Temple and Schur bounds for Cu₄ as a square

All 4 sites are Cu²⁺ (s = 1/2). H = Σ J Sᵢ·Sⱼ over 4 bonds (model values, cm⁻¹):
J = 35 on 2–3
J = 30 on 1–2, 1–4, 3–4
Bound E(S), the lowest energy of total spin S, and find the ground state's spin.

Bounds are rounded outwards (lower ones down, upper ones up), and the terms of Schur's sum are rounded up. Errors and differences come from the printed numbers.

With S(…) summing spins, H is H₀ = 30 S(1,3)·S(2,4) plus V = 5 S₂·S₃. If S(1,3) and S(2,4) have spins a and b, H₀ has Kambe's levels ε = −15 a(a+1) − 15 b(b+1) + 15 S(S+1). Also 5 S₂·S₃ ≥ −5×(1/2)×(1/2 + 1) = −3.75.

By Weyl, a sector's nth level is at least its nth ε − 3.75; ρ is this bound for n = 2. Its first Kambe state has ⟨H⟩ = η ≥ E, where each bond of V adds J × projection factors × the dot product of the groups it joins. V's squared elements w to other states follow from 6j symbols, and only nonzero ones are listed. Temple gives E ≥ η − Σw/(ρ − η) if η < ρ. The Schur complement gives E ≥ L if L < ρ and Σ w/(ε − 3.75 − L) ≤ η − L.

S = 1, 3 multiplets: (a, b) = (1, 1) at ε = −30, (0, 1) at 0, (1, 0) at 0.
  η = −30 + 5×(1/2)×(1/2)×(−1) = −31.25, and ρ = −3.75.
  To (0, 1) at 0: w = 5²×1/8 = 3.125
  To (1, 0) at 0: w = 5²×1/8 = 3.125
  Temple: E ≥ −31.25 − 6.25/27.5 ≥ −31.478.
  Schur: L = −31.476 works, as 3.125/27.726 + 3.125/27.726 ≤ 0.1128 + 0.1128 = 0.2256 ≤ 0.226.

S = 0, 2 multiplets: (a, b) = (1, 1) at ε = −60, (0, 0) at 0.
  η = −60 + 5×(1/2)×(1/2)×(−2) = −62.5, and ρ = −3.75.
  To (0, 0) at 0: w = 5²×3/16 = 4.6875
  Temple: E ≥ −62.5 − 4.6875/58.75 ≥ −62.580.
  Schur: L = −62.58 works, as 4.6875/58.83 ≤ 0.0797 ≤ 0.08.

Diagonalization certifies −31.4570 ≤ E(1) ≤ −31.4569. Errors from that upper end, relative to η − E ≈ −31.25 + 31.4569 = 0.2069, with Schur and Ritz keeping the lowest Kambe states exactly:
  Weyl: ≥ −33.75 (1108%)
  Temple: ≥ −31.478 (10%)
  1 state: ≥ −31.476 (9.2%), ≤ −31.25 (100%)

For other spins Weyl gives E(2) ≥ 26.25 from (1, 1). So S = 0 is lowest, by between −31.457 + 62.5 = 31.043 and −31.4569 + 62.58 = 31.1231 cm⁻¹.